Carrying a lower bound's operators from one molecule to another: 6 electrons in 5 orbitals of nitromethane with its C–H5, C–H6 and C–H7 bonds stretched to 1.65 Å

Nitromethane (CH₃NO₂, SMILES C[N+](=O)[O-], with its heavy atoms numbered from the left), with its C–H5, C–H6 and C–H7 bonds stretched from 1.09 to 1.65 Å. Bond lengths in Å: N–O3, N–O4 1.21. We keep 6 electrons in 5 atom-centred combinations of RHF/6-31G orbitals, and freeze the other 26. They are 1 = sp(C→H5), 2 = s(H5), 3 = p(N), 4 = p(O3), 5 = p(O4).

Let a_p and b_p remove an up and a down electron from orbital p, and E_pq = a_p†a_q + b_p†b_q. Then H = Σ h_pq E_pq + ½ Σ (pq|rs) (E_pq E_rs − δ_qr E_ps) is defined by these rounded integrals, with h_pq = h_qp and (pq|rs) = (qp|rs) = (rs|pq). Any others are set to zero. That can drop small repulsion integrals, apart from their mean field, which we add to h. With that and the rounding, this H is only a model of the active space. Energies are in millihartree.
h11 = −1901, h22 = −1580, h33 = −2363, h44 = −2074, h55 = −2074, h12 = −175, h13 = 96, h14 = −3, h15 = −3, h23 = −1, h24 = 2, h25 = 2, h34 = −145, h35 = −145, h45 = 2
(11|11) = 706, (11|22) = 372, (11|33) = 313, (11|44) = 214, (11|55) = 214, (22|22) = 705, (22|33) = 208, (22|44) = 166, (22|55) = 166, (33|33) = 784, (33|44) = 380, (33|55) = 380, (44|44) = 801, (44|55) = 234, (55|55) = 801
(12|12) = 9, (13|13) = 2, (34|34) = 4, (35|35) = 4
(11|12) = −7, (11|13) = 3, (11|23) = −3, (11|34) = −2, (11|35) = −2, (22|24) = −3, (22|25) = −3, (33|12) = −6, (33|13) = 7, (33|14) = −2, (33|15) = −2, (33|34) = −12, (33|35) = −12, (33|45) = 3, (44|12) = −2, (44|34) = −8, (44|35) = −5, (44|45) = 8, (55|12) = −2, (55|34) = −5, (55|35) = −8, (55|45) = 8

E₀ is the lowest energy of this finite-basis H for 6 electrons with total spin 0. ⟨H⟩ is linear in the moments γ_pq = ⟨E_pq⟩ and Γ(pq|rs) = ⟨E_pq E_rs⟩ − δ_qr γ_ps, the spin-free one- and two-electron reduced density matrices (RDMs). As H is real, we can take the state to be real, with γ_pq = γ_qp and Γ(pq|rs) = Γ(rs|pq) = Γ(qp|sr). Minimizing ⟨H⟩ over all values of the moments that meet a chosen set of necessary conditions is a semidefinite program, and gives a lower bound (the variational 2-RDM method, or bootstrap).

Our operators are the excitations E_pq, the triplet excitations M_pq = √6 b_p†a_q, the singlet pairs S_pq = b_q a_p + b_p a_q, the triplet pairs T_pq = √6 a_q a_p, the hole pairs S† and T†, and c_p = √2 a_p and c†. The square roots only clear fractions. Averaging a state over all directions of its spin leaves γ and Γ unchanged, so we always do so, for trial states too. Then γ and Γ determine the averages of our operators' products. Normal ordering gives
⟨E_pq†E_rs⟩ = δ_pr γ_qs + Γ(qp|rs)
⟨M_pq†M_rs⟩ = 3δ_pr γ_qs − Γ(qp|rs) − 2Γ(qs|rp)
⟨S_pq†S_rs⟩ = Γ(pr|qs) + Γ(ps|qr)
⟨T_pq†T_rs⟩ = Γ(pr|qs) − Γ(ps|qr)
For holes, add 2δ_pq w_rs + 2δ_rs w_pq − δ_ps w_rq − δ_rq w_ps to each Γ(pq|rs), where w = δ − γ.

The N-representability conditions that we impose are:
- Sum rules, two for the number of electrons and one for the total spin: Σ γ_pp = 6, Σ_r Γ(pq|rr) = 5γ_pq and Σ_r Γ(pr|rq) = −γ_pq.
- Box bounds: 0 ≤ γ_pp ≤ 2, 0 ≤ Γ(pp|qq) ≤ 4, and any other γ is within ±1 and Γ within ±2.
- ⟨A†A⟩ ≥ 0 for each single operator A above.
- The square O†O has ⟨O†O⟩ ≥ 0 for every real combination O of the operators in a chosen basis, so that their moment matrix ⟨A†B⟩ is positive semidefinite. It has a block for each type of operator, and the constant 1 counts as type E. Complete blocks give the P (S, T), Q (S†, T†) and G (E, M) conditions.

This H is small enough to diagonalize, so we do that first. To make a trial state, we take the main kets of the exact lowest state, and optimize and round their amplitudes. This trial state, which we don't normalize, gives an upper bound. In its kets, pq creates the singlet pair a_p†b_q† + a_q†b_p†, and pp creates a_p†b_p†.
ψ = 50|12 34 55⟩ + 50|12 35 44⟩ − 48|12 33 45⟩ + 48|12 44 55⟩ + 39|11 44 55⟩ + 38|11 34 55⟩ + 38|11 35 44⟩ − 34|11 33 45⟩ − 29|22 33 45⟩ + 28|22 34 55⟩ + 28|22 35 44⟩ + 25|22 44 55⟩ + 19|12 33 44⟩ + 19|12 33 55⟩ + 14|11 33 44⟩ + 14|11 33 55⟩ + 11|22 33 44⟩ + 11|22 33 55⟩ − 10|23 44 55⟩ − 9|13 44 55⟩ + 9|24 33 55⟩ + 9|25 33 44⟩ − 8|11 23 45⟩ + 7|14 33 55⟩ + 7|15 33 44⟩ + 6|11 24 55⟩ + 6|11 25 44⟩ + 5|13 22 45⟩ − 4|14 22 55⟩ − 4|15 22 44⟩
Its energy is U ≈ −8293.735, and its correlation energy, counted from the determinant of its most occupied natural orbitals, is 82. The orbitals hold 1.08, 0.91, 1.17, 1.42 and 1.42 electrons. By the gap we mean U minus the lower bound, and by a gain or loss a rise or fall of the lower bound. We also solve with complete blocks beforehand, and use that bound and E₀ to judge our progress and decide when to stop.

We start from 21 operators, and add 35 by a quick search that, after each solve, takes the candidate with the highest estimated gain per operator. That gives this basis:
Complete blocks: c, c†
Block E: all but E14, E15, E23, E24, E25, E32, E41, E42, E51, E52 and E55
Block M: all but M14, M15, M23, M24, M25, M32, M41, M42, M44, M51 and M52
Block S: S11, S12, S13, S22, S24, S25
Block S†: S11†, S12†, S13†, S22†
Block T: T12, T13, T23
Block T†: T12†, T13†, T34†, T35†
The bound is then −8323.28.

At each step we look for single operators or small groups that would rule out the current minimizer, and shortlist them, mainly by cheap estimates that use ψ. We try each candidate by solving again, and keep the one that raises the bound most per operator. Those that we show or work through are picked afterwards: the winner, and a sample that favours large gains and violations. Choices are made before rounding, and ties or very near ties are broken arbitrarily. Gains, losses and computed bounds follow from the rounded gaps, so a very small gain or loss shows as zero. Moments, matrix entries, weights and other diagnostics are each rounded from unrounded values, so they can disagree in the last digits, or show as zero when small. Numbers are computed in floating point unless they are called proved. Proved bounds are rounded outwards, and the windows between them come from the printed numbers, as do percentages. By the minimizer we mean the optimal moments, taken near their analytic centre if they aren't unique.

The dual solution is a certificate: it writes ⟨H⟩ as the bound plus nonnegative terms, such as weighted squares. A term's slack is its value in ψ, so the slacks add up to the gap and show where the bound, or ψ, falls short. In a tight certificate, an operator's square can therefore have a large weight only if the operator nearly annihilates ψ. A certificate's split into squares isn't unique, so squares that we quote in different places can come from different splits.

Step 1. The gap is 29.54. We try 60 candidates, and show 4.
Terms with most slack, taking at most one from each block: the square of E44 + 0.5 E11 + 0.5 E22 − 3 + … with weight 329 has 6; the square of S44† with weight 42 has 3.3.
The off-diagonal moments that lower the minimizer's energy most, relative to ψ, are γ13 = −0.22 (−0.16 in ψ; coefficient 192 in ⟨H⟩, counting every term with this moment) and Γ(13|33) = −0.16 (−0.10 in ψ; coefficient 14 in ⟨H⟩).
Gains from some candidates: M42 → 0.00; S23 → 0.26; S24† → 0.06; T14†, T15† and T45† → 1.17.
A larger group can help where its members can't. So when progress is slow, we may also add many of a block's operators at once, and repeatedly drop those that the certificate needs least. Of the groups along the way that are small enough for one step (never over 14) and keep over 15% of the gain that the pruning starts with, we take the one that gains most per operator. Blocks that are hardly violated or lack fewer than four operators are left out. A dash means that the operators added gain too little to be worth pruning, or that pruning left no such group.
block | lowest eigenvalue if complete | missing operators | gain from all | group left by pruning | its gain | per operator
E | −0.39 | 11 | 3.77 | E14, E15, E23, E32, E41, E51, E55 | 2.85 | 0.41
M | −0.84 | 11 | 5.30 | M14, M15, M41, M51 | 3.39 | 0.85
S | −0.30 | 9 | 2.25 | S14, S15, S23, S33, S34, S35, S44, S45, S55 | 2.25 | 0.25
S† | −0.41 | 11 | 20.02 | S35†, S44†, S55† | 14.28 | 4.76
T | −0.26 | 7 | 0.44 | – | – | –
T† | −0.30 | 6 | 2.95 | T14†, T15† | 1.15 | 0.58
We keep S35†, S44† and S55†.

In tables, O combines the new operators, and perhaps some already in the basis, so that its square has a negative average at the minimizer.

Step 2, showing only what we keep:
step | gap | add | O | ⟨O†O⟩ | in ψ | gain
2 | 15.26 | S34† | S55† + 0.4 S34† | −0.022 | 0.0011 | 1.40

Step 3. The gap is 13.86. We try 51 candidates, and show 9.
Terms with most slack: the square of E22 + 0.82 E11 − 0.55 E33 − 1.35 + … with weight 201 has 3.7; the square of M11 + 0.98 M22 − 0.7 M33 + 0.5 M34 + … with weight 13 has 2.9.
(a) The minimizer has Γ(12|14) = 0.10 (0.02 in ψ; coefficient 0 in ⟨H⟩) and Γ(14|22) = 0.25 (0.00 in ψ; coefficient 0 in ⟨H⟩). For A = M12, B = M22 and C = M41,
⟨A†A⟩ = 3γ22 − 2Γ(11|22) − Γ(12|21) = 0.70
⟨A†B⟩ = −3Γ(12|22) = −1.16, ⟨B†B⟩ = 3γ22 − 3Γ(22|22) = 2.08
⟨A†C⟩ = −3Γ(12|14) = −0.29, ⟨B†C⟩ = −2Γ(12|24) − Γ(14|22) = −0.50, ⟨C†C⟩ = 3γ11 − 2Γ(11|44) − Γ(14|41) = 1.00
So O = A + 0.6B + 0.5C has ⟨O†O⟩ = −0.28, against 0.10 in ψ.
Adding M41 gains 0.22.
(b) The minimizer has Γ(13|13) = −0.08 (0.01 in ψ; coefficient 2 in ⟨H⟩) and γ33 = 1.196 (1.169 in ψ). For A = S11†, B = S33†, C = S34† and D = S12†,
⟨A†A⟩ = 4 − 4γ11 + 2Γ(11|11) = 0.46
⟨A†B⟩ = 2Γ(13|13) = −0.16, ⟨B†B⟩ = 4 − 4γ33 + 2Γ(33|33) = 0.43
⟨A†C⟩ = 2Γ(13|14) = −0.01, ⟨B†C⟩ = −2γ34 + 2Γ(33|34) = −0.51, ⟨C†C⟩ = 2 − γ33 − γ44 + Γ(33|44) + Γ(34|43) = 0.56
⟨A†D⟩ = −2γ12 + 2Γ(11|12) = −0.77, ⟨B†D⟩ = 2Γ(13|23) = 0, ⟨C†D⟩ = Γ(13|24) + Γ(14|23) = 0.01, ⟨D†D⟩ = 2 − γ11 − γ22 + Γ(11|22) + Γ(12|21) = 1.34
So O = A + B + 0.7C + 0.5D has ⟨O†O⟩ = −0.31, against 0.12 in ψ.
Adding S33† gains 1.59.
Gains from other candidates: E51 → 0.08; M24 → 0.00; M42 → 0.00; M52 → 0.00; S24† → 0.05; T14† and T15† → 2.11; T25† → 0.00.
We keep S33†, which puts a singlet pair into p(N). The operator S33† + 1.2 S34† puts an electron into the bonding combination of p(N) and p(O3), φ3 + 1.2φ4 (where φ_p is orbital p), which already holds 1.95 electrons. So its square averages to only 0.042 in ψ, against 0.53 for S33† alone. The new certificate has S33† in the square of S33† + 0.5 S34† + 0.5 S35† + 0.08 S44† + …, with weight 73, and its cross terms with S33† supply −144 of the coefficient −290 of γ35 in ⟨H⟩.

Step 4. The gap is 12.27. We try 51 candidates, and show 11.
Slack in each block or other part of the certificate, leaving out any that rounds to zero: E 5.4, M 3.1, S 0.9, S† 1.1, T 0.1, c 1.5, c† 0.2.
(a) The minimizer has γ13 = −0.21 (−0.16 in ψ; coefficient 192 in ⟨H⟩) and Γ(13|54) = −0.08 (0.06 in ψ; coefficient 0 in ⟨H⟩). For A = T34†, B = T14† and C = T15†,
⟨A†A⟩ = 6 − 3γ33 − 3γ44 + Γ(33|44) − Γ(34|43) = 0.02
⟨A†B⟩ = −3γ13 + Γ(13|44) − Γ(14|43) = 0.19, ⟨B†B⟩ = 6 − 3γ11 − 3γ44 + Γ(11|44) − Γ(14|41) = 0.86
⟨A†C⟩ = Γ(13|54) − Γ(14|53) = −0.16, ⟨B†C⟩ = −3γ45 + Γ(11|45) − Γ(14|51) = 0.71, ⟨C†C⟩ = 6 − 3γ11 − 3γ55 + Γ(11|55) − Γ(15|51) = 0.86
So O = A − 0.5B + 0.5C has ⟨O†O⟩ = −0.26, against 0.047 in ψ.
Adding T14† and T15† gains 2.64, and separately they gain 0.88 and 0.88.
(b) The minimizer has Γ(15|22) = 0.27 (0.00 in ψ; coefficient 0 in ⟨H⟩). For A = M21, B = M11, C = M31 and D = M25,
⟨A†A⟩ = 3γ11 − 2Γ(11|22) − Γ(12|21) = 1.175
⟨A†B⟩ = −3Γ(11|12) = −1.493, ⟨B†B⟩ = 3γ11 − 3Γ(11|11) = 2.074
⟨A†C⟩ = −2Γ(11|23) − Γ(12|31) = 0.013, ⟨B†C⟩ = −3Γ(11|13) = 0.394, ⟨C†C⟩ = 3γ11 − 2Γ(11|33) − Γ(13|31) = 1.24
⟨A†D⟩ = 3γ15 − Γ(12|25) − 2Γ(15|22) = −0.327, ⟨B†D⟩ = −Γ(11|25) − 2Γ(12|51) = 0.061, ⟨C†D⟩ = −Γ(13|25) − 2Γ(15|23) = 0.37, ⟨D†D⟩ = 3γ55 − 2Γ(22|55) − Γ(25|52) = 2.25
So O = A + 0.8B − 0.3C + 0.2D has ⟨O†O⟩ = −0.037, against 0.11 in ψ.
Adding M25 gains 0.00.
Gains from other candidates: E24 → 0.00; M42 → 0.00; M52 → 0.00; S33, S34 and S35 → 0.71; S34 → 0.07; S35 → 0.07; S15† → 0.40; S45† → 0.46; T14† → 0.88.
We keep T14† and T15†. The operator T14† − T15† puts an electron into the combination of orbitals φ4 − φ5, which already holds 1.90 electrons. So its square averages to only 0.27 in ψ, against 0.80 for T14† alone. The new certificate has T14† in the square of T34† − 0.33 T14† + 0.24 T15† − 0.21 T35† + …, with weight 27, and its cross terms with T14† supply 53 of the coefficient 192 of γ13 in ⟨H⟩.

Steps 5 to 8, showing only what we keep:
step | gap | add | O | ⟨O†O⟩ | in ψ | gain
5 | 9.63 | M32 | M32 − 0.9 M12 − 0.9 M31 + 0.6 M13 + 0.5 M11 | −0.73 | 0.65 | 1.02
6 | 8.61 | M23 | M33 − 0.9 M13 − 0.8 M23 + 0.7 M43 + 0.7 M53 | −0.95 | 0.22 | 0.43
7 | 8.18 | E32 | E32 − 0.7 E31 − 0.7 E33 + 0.5 E34 + 0.5 E35 | −0.21 | 0.17 | 0.48
8 | 7.70 | T24†, T25†, T45† | T45† + 0.6 T24† − 0.6 T25† | −0.41 | 0.11 | 1.52

With 13 operators added, the gap is 6.18. We stop here, and accept this gap against the 2.526 that complete blocks would leave. We try removing each operator in turn, and drop 17 that add little. We keep these, with a gap of 6.33:
Block E: all but E14, E15, E23, E24, E25, E41, E42, E51, E52 and E55
Block M: all but M14, M15, M24, M25, M41, M42, M44, M51, M52 and M55
Block S: S13, S22, S24, S25
Block S†: all but S14†, S15†, S23†, S24†, S25† and S45†
Block T†: all but T13† and T23†

The sum-of-squares certificate for the conditions that we chose, rounded to rational numbers and verified in exact arithmetic, proves E₀ ≥ −8300.07. These are some of its main squares:
weight | operator | slack
407 | E22 + 0.53 E11 + 0.19 E12 − 1.98 + … | 0.7
239 | E11 − 0.37 E12 + 0.28 E21 − 1.5 + … | 0.6
141 | E33 + 0.39 E53 − 0.38 E34 − 1.64 + … | 0.7
17 | M11 + 0.75 M21 − 0.41 M31 + 0.38 M22 + … | 0.5
The sum E11 + E22 counts the electrons in sp(C→H5) and s(H5) together, and that number fluctuates much less than its parts: its variance is 0.028 in ψ, against 0.30 for E22 alone.
The operator E11 − 1.1 E12 takes an electron from the antibonding combination of sp(C→H5) and s(H5), φ1 − 1.1φ2, which holds only 0.09 electrons. So its square averages to only 0.28 in ψ, against 1.5 for E11 alone.
The operator M11 + 0.9 M21 puts an electron into the bonding combination of sp(C→H5) and s(H5), φ1 + 0.9φ2, which already holds 1.90 electrons. So its square averages to only 0.25 in ψ, against 2.0 for M11 alone.

With the trial state, we have proved −8300.07 ≤ E₀ ≤ −8293.73, a window of 6.34, or 7.7% of ψ's correlation energy. Our earlier diagonalization gave E₀ ≈ −8295.15, so the lower bound is off by 4.92 and the upper by 1.42.

The next molecule: The formamidinium ion (CH₅N₂⁺, SMILES NC=[NH2+], with its heavy atoms numbered from the left). Bond lengths in Å: N1–C, C–N3 1.30; N3–H8 1.01. We keep 6 electrons in 5 atom-centred combinations of RHF/6-31G orbitals, and freeze the other 18. They are 1 = p(C), 2 = p(N1), 3 = sp(N3→H8), 4 = s(H8), 5 = p(N3). We choose molecules whose active orbitals, when localized, have the same pattern of σ and π bonds, if any. We number each one's orbitals to match the last as well as we can, by their integrals and mean-field density, and carry each operator over by those numbers. H now has these integrals:
h11 = −2216, h22 = −2165, h33 = −3211, h44 = −2278, h55 = −2859, h12 = −126, h15 = −114, h25 = −18, h34 = −443
(11|11) = 644, (11|22) = 343, (11|33) = 329, (11|44) = 237, (11|55) = 343, (22|22) = 701, (22|33) = 218, (22|44) = 195, (22|55) = 216, (33|33) = 944, (33|44) = 529, (33|55) = 703, (44|44) = 805, (44|55) = 404, (55|55) = 701
(12|12) = 5, (15|15) = 5, (34|34) = 16, (35|35) = 75, (45|45) = 6
(11|12) = −8, (11|15) = −8, (11|25) = 2, (11|34) = −3, (22|12) = −9, (22|15) = −6, (22|25) = 10, (22|34) = 2, (33|12) = −5, (33|15) = −16, (33|25) = 12, (33|34) = −3, (44|15) = −3, (44|25) = 4, (44|34) = 32, (55|12) = −6, (55|15) = −9, (55|25) = 10, (55|34) = −13
(13|35) = −6, (23|35) = 2, (35|45) = 5

As before, we first diagonalize H, solve with complete blocks, and make a trial state:
ψ = 100|22 33 55⟩ + 87|22 34 55⟩ + 69|15 22 33⟩ + 61|12 33 55⟩ + 56|12 34 55⟩ + 55|15 22 34⟩ + 51|22 44 55⟩ − 37|11 25 33⟩ + 35|12 44 55⟩ − 30|11 25 34⟩ + 27|15 22 44⟩ + 23|11 22 33⟩ + 18|11 33 55⟩ + 17|11 34 55⟩ − 16|11 25 44⟩ + 15|11 22 34⟩ + 11|11 44 55⟩ + 7|11 22 44⟩ + 3|14 22 35⟩
Its energy is U ≈ −10950.776, and its correlation energy, counted from the determinant of its most occupied natural orbitals, is 37. The orbitals hold 0.77, 1.62, 1.29, 0.71 and 1.62 electrons, each rounded separately.

With the same 52 operators, the bound is −11062.4 and the gap is 111.6. This is what removing some of them would lose, for the last H and for this one:
operator | loss before | loss now
E34 | 7.93 | 34.2
E53 | 3.34 | 0.8
E54 | 3.55 | 3.3
M31 | 2.18 | 0.2
M34 | 1.41 | 9.1
S22 | 22.46 | 11.8
T24† | 1.29 | 4.9

Steps 1 to 4, showing only what we keep:
step | gap | add | O | ⟨O†O⟩ | in ψ | gain
1 | 111.6 | E52 | E52 + 0.8 E12 − 0.7 E11 | −4.2 | 0.24 | 41.5
2 | 70.1 | E51 | E51 + 0.8 E44 − 0.7 E22 | −2.9 | 0.44 | 24.3
3 | 45.8 | E15 | E51 − 0.8 E22 + 0.7 E15 | −0.45 | 0.21 | 28.9
4 | 16.93 | S15† | S55† + 0.7 S15† + 0.5 S11† | −0.23 | 0.082 | 6.34

Step 5. The gap is 10.59. We try 26 candidates, and show 8.
Terms with most slack: the square of E11 + 0.82 E22 − 0.71 E33 − 0.88 + … with weight 151 has 2.6; the square of S55† + 0.29 S15† + 0.29 S22† + 0.23 S34† + … with weight 87 has 1.5; the square of T24† + 0.34 T45† + 0.28 T14† − 0.18 T35† with weight 14 has 0.6.
(a) The minimizer has Γ(14|35) = 0 (−0.32 in ψ; coefficient 0 in ⟨H⟩). For A = M34, B = M51 and C = M43,
⟨A†A⟩ = 3γ44 − 2Γ(33|44) − Γ(34|43) = 0.50
⟨A†B⟩ = −2Γ(14|35) − Γ(15|34) = −0.70, ⟨B†B⟩ = 3γ11 − 2Γ(11|55) − Γ(15|51) = 0.28
⟨A†C⟩ = −3Γ(34|34) = −1.06, ⟨B†C⟩ = −2Γ(13|45) − Γ(15|43) = 0.12, ⟨C†C⟩ = 3γ33 − 2Γ(33|44) − Γ(34|43) = 2.25
So O = A + 0.9B + 0.4C has ⟨O†O⟩ = −0.93, against 0.28 in ψ.
Adding M51 gains 2.90.
(b) The minimizer has Γ(24|35) = 0 (0.18 in ψ; coefficient 0 in ⟨H⟩) and Γ(12|43) = 0.677 (0.649 in ψ; coefficient 0 in ⟨H⟩). For A = M31, B = M42, C = M32 and D = M35,
⟨A†A⟩ = 3γ11 − 2Γ(11|33) − Γ(13|31) = 0.80
⟨A†B⟩ = −2Γ(12|43) − Γ(13|42) = −1.013, ⟨B†B⟩ = 3γ22 − 2Γ(22|44) − Γ(24|42) = 3.16
⟨A†C⟩ = 3γ12 − 2Γ(12|33) − Γ(13|32) = 0.738, ⟨B†C⟩ = −2Γ(22|34) − Γ(23|42) = −2.282, ⟨C†C⟩ = 3γ22 − 2Γ(22|33) − Γ(23|32) = 1.67
⟨A†D⟩ = 3γ15 − Γ(13|35) − 2Γ(15|33) = 0.64, ⟨B†D⟩ = −Γ(24|35) − 2Γ(25|34) = 0.80, ⟨C†D⟩ = 3γ25 − Γ(23|35) − 2Γ(25|33) = −0.40, ⟨D†D⟩ = 3γ55 − 2Γ(33|55) − Γ(35|53) = 1.80
So O = A + B + 0.8C − 0.6D has ⟨O†O⟩ = −0.16, against 0.16 in ψ.
Adding M42 gains 0.00.
Gains from other candidates: E14 → 2.63; E25 → 1.63; E42 → 0.00; M24 → 0.24; M44 → 1.66; S23† → 0.62.
We keep M51, which moves an electron from p(C) to p(N3) and flips its spin. The operator M51 + 0.5 M11 puts an electron into the bonding combination of p(N3) and p(C), φ5 + 0.5φ1, which already holds 1.98 electrons. So its square averages to only 0.038 in ψ, against 0.33 for M51 alone. The new certificate has M51 in the square of M51 + 0.44 M11 + 0.2 M21 + 0.1 M33 + …, with weight 59, and its cross terms with M51 supply −12 of the coefficient −32 of Γ(15|33) in ⟨H⟩.

Step 6. The gap is 7.69. We try 28 candidates, and show 8.
Off the diagonal, the energy is lowered most by Γ(35|53) = −1.059 (−1.037 in ψ; coefficient 75 in ⟨H⟩), Γ(35|35) = −0.021 (0.000 in ψ; coefficient 75 in ⟨H⟩), Γ(25|33) = −0.497 (−0.475 in ψ; coefficient 24 in ⟨H⟩) and Γ(13|35) = −0.398 (−0.431 in ψ; coefficient −12 in ⟨H⟩).
add | O | ⟨O†O⟩ | in ψ | gain
E14 | E14 + 0.8 E31 − 0.7 E13 − 0.5 E32 − 0.5 E35 | −0.12 | 0.036 | 1.74
E25 | E25 − 0.9 E44 + 0.6 E43 + 0.5 E15 + 0.5 E33 − 0.5 E34 | −0.055 | 0.032 | 0.18
M24 | M24 − 0.8 M53 | −0.32 | 0.041 | 0.04
M42 | M32 − 0.9 M35 + 0.8 M42 − 0.6 M45 | −0.22 | 0.15 | 0.00
M52 | M34 − 0.9 M52 − 0.5 M33 − 0.4 M12 | −0.64 | 0.088 | 1.90
M55 | M11 + 0.9 M51 + 0.8 M55 + 0.6 M22 | −0.049 | 0.026 | 1.34
S11, S12, S15 | S11 − 0.8 S12 − 0.3 S15 + 0.3 S22 | −0.057 | 0.024 | 1.89
S45† | S35† + 0.5 S45† | −0.028 | 0.0088 | 1.28
We keep M52, which moves an electron from p(N1) to p(N3) and flips its spin. To see why M51 and M52 go together, note that M51|11 25 34⟩ = −M52|15 22 34⟩. These kets have amplitudes −30 and 55 in ψ, so they cancel in M51 − 0.55 M52. Its square averages to 0.10 in ψ, against 0.33 for M51 alone. The new certificate has M52 in the square of M51 − 0.96 M52 − 0.67 M21 + 0.44 M22 + …, with weight 25, and its cross terms with M52 supply −142 of the coefficient −252 of γ12 in ⟨H⟩.

Step 7. The gap is 5.79. We try 28 candidates, and show 7.
Terms with most slack: the square of E44 + 0.74 E33 − 0.18 E11 − 1.84 + … with weight 193 has 1.6; the square of S22† + 0.97 S55† + 0.72 S34† + 0.67 S15† + … with weight 23 has 0.5.
add | O | ⟨O†O⟩ | in ψ | gain
M14 | M14 − 0.9 M31 − 0.7 M13 + 0.5 M32 + 0.4 M35 | −0.33 | 0.10 | 0.23
M15 | M51 + 0.9 M22 + 0.8 M11 − 0.7 M52 − 0.3 M15 | −0.030 | 0.0054 | 0.88
M24 | M24 + 0.8 M31 − 0.5 M32 + 0.4 M13 − 0.4 M35 | −0.11 | 0.079 | 0.05
M44 | M44 − 0.9 M22 − 0.8 M43 − 0.6 M12 | −0.067 | 0.026 | 1.09
S11, S15, S55 | S11 − S15 + 0.4 S55 − 0.2 S22 | −0.022 | 0.032 | 0.40
S14†, S24†, S45† | S14† + 0.9 S45† + 0.8 S24† | −0.054 | 0.027 | 1.14
S45† | S35† + 0.6 S45† | −0.020 | 0.0046 | 0.60
We keep M44, which flips the spin in s(H8).

Step 8. The gap is 4.70. We try 21 candidates, and show 13.
Slack by part: E 2.05, M 1.69, S† 0.79, T† 0.17.
(a) The minimizer has Γ(35|53) = −1.064 (−1.037 in ψ; coefficient 75 in ⟨H⟩) and Γ(23|35) = 0.240 (0.231 in ψ; coefficient 4 in ⟨H⟩). For A = E53, B = E23 and C = E54,
⟨A†A⟩ = γ33 + Γ(35|53) = 0.2244
⟨A†B⟩ = Γ(23|35) = 0.2402, ⟨B†B⟩ = γ33 + Γ(23|32) = 0.253
⟨A†C⟩ = γ34 + Γ(35|54) = 0.184, ⟨B†C⟩ = Γ(23|45) = 0.181, ⟨C†C⟩ = γ44 + Γ(45|54) = 0.17
So O = A − 0.7B − 0.3C has ⟨O†O⟩ = −0.0070, against 0.015 in ψ.
Adding E23 gains 0.13.
(b) The minimizer has Γ(15|34) = 0.681 (0.662 in ψ; coefficient 0 in ⟨H⟩) and γ11 = 0.777 (0.769 in ψ). For A = T13†, B = T45† and C = T14†,
⟨A†A⟩ = 6 − 3γ11 − 3γ33 + Γ(11|33) − Γ(13|31) = 1.289
⟨A†B⟩ = Γ(14|35) − Γ(15|34) = −0.991, ⟨B†B⟩ = 6 − 3γ44 − 3γ55 + Γ(44|55) − Γ(45|54) = 0.754
⟨A†C⟩ = −3γ34 + Γ(11|34) − Γ(13|41) = −1.735, ⟨B†C⟩ = 3γ15 + Γ(14|45) − Γ(15|44) = 1.294, ⟨C†C⟩ = 6 − 3γ11 − 3γ44 + Γ(11|44) − Γ(14|41) = 2.38
So O = A + 0.8B + 0.3C has ⟨O†O⟩ = −0.020, against 0.040 in ψ.
Adding T13† gains 0.22.
(c) The minimizer has Γ(35|53) = −1.064 (−1.037 in ψ; coefficient 75 in ⟨H⟩) and Γ(33|55) = 2.040 (2.050 in ψ). For A = S35† and B = S45†,
⟨A†A⟩ = 2 − γ33 − γ55 + Γ(33|55) + Γ(35|53) = 0.079
⟨A†B⟩ = −γ34 + Γ(34|55) + Γ(35|54) = −0.168, ⟨B†B⟩ = 2 − γ44 − γ55 + Γ(44|55) + Γ(45|54) = 0.304
So O = A + 0.5B has ⟨O†O⟩ = −0.013, against 0.0088 in ψ.
Adding S45† gains 0.48.
Gains from other candidates: E14 → 0.41; E24 → 0.23; E42 → 0.15; M14 → 0.20; M15 → 0.33; M24 → 0.05; M25 → 0.38; M42 → 0.03; S14† → 0.12; S23† → 0.08.
We keep S45†, which puts a singlet pair into s(H8) and p(N3). Note that S35†|15 22 34⟩ = −S45†|15 22 33⟩ and S35†|14 22 35⟩ = 2 S45†|15 22 33⟩. In ψ, |15 22 34⟩, |14 22 35⟩ and |15 22 33⟩ have amplitudes 55, 3 and 69, so they cancel in S35† + 0.71 S45†. Its square averages to 0.0063 in ψ, against 0.11 for S35† alone. The new certificate has S45† in the square of S35† + 0.51 S45† + 0.03 S13†, with weight 63.

With 8 operators added, the gap is 4.22. We stop here, and accept this gap against the 1.785 that complete blocks would leave. We try removing each operator in turn, and drop 13 that add little. We keep these, with a gap of 4.44:
Block E: all but E14, E23, E24, E25, E32, E41, E42, E45 and E55
Block M: all but M14, M15, M23, M24, M25, M41, M42, M54 and M55
Block S†: all but S13†, S14†, S23†, S24† and S25†
Block T†: T12†, T15†, T25†, T34†

The sum-of-squares certificate for the conditions that we chose, rounded to rational numbers and verified in exact arithmetic, proves E₀ ≥ −10955.23. These are some of its main squares:
weight | operator | slack
364 | E44 + 0.62 E34 − 0.32 E43 − 1.07 + … | 0.24
140 | E33 − 0.79 E11 − 0.66 E34 + 0.54 + … | 0.60
56 | M34 − 0.79 M33 − 0.52 M43 + 0.4 M44 + … | 0.26
55 | S11† + 0.94 S12† + 0.67 S15† + 0.17 S55† + … | 0.03

With the trial state, we have proved −10955.23 ≤ E₀ ≤ −10950.77, a window of 4.46, or 12% of ψ's correlation energy. Our earlier diagonalization gave E₀ ≈ −10951.27, so the lower bound is off by 3.96 and the upper by 0.50.

Here is a summary, with the gap that each H has if we give it the final basis, or complete blocks:
molecule | gap at first | added | dropped | kept | gap then | with the final basis | with complete blocks
1 | 29.54 | 13 | 17 | 52 | 6.33 | 29.19 | 2.526
2 | 111.6 | 8 | 13 | 47 | 4.44 | 4.44 | 1.785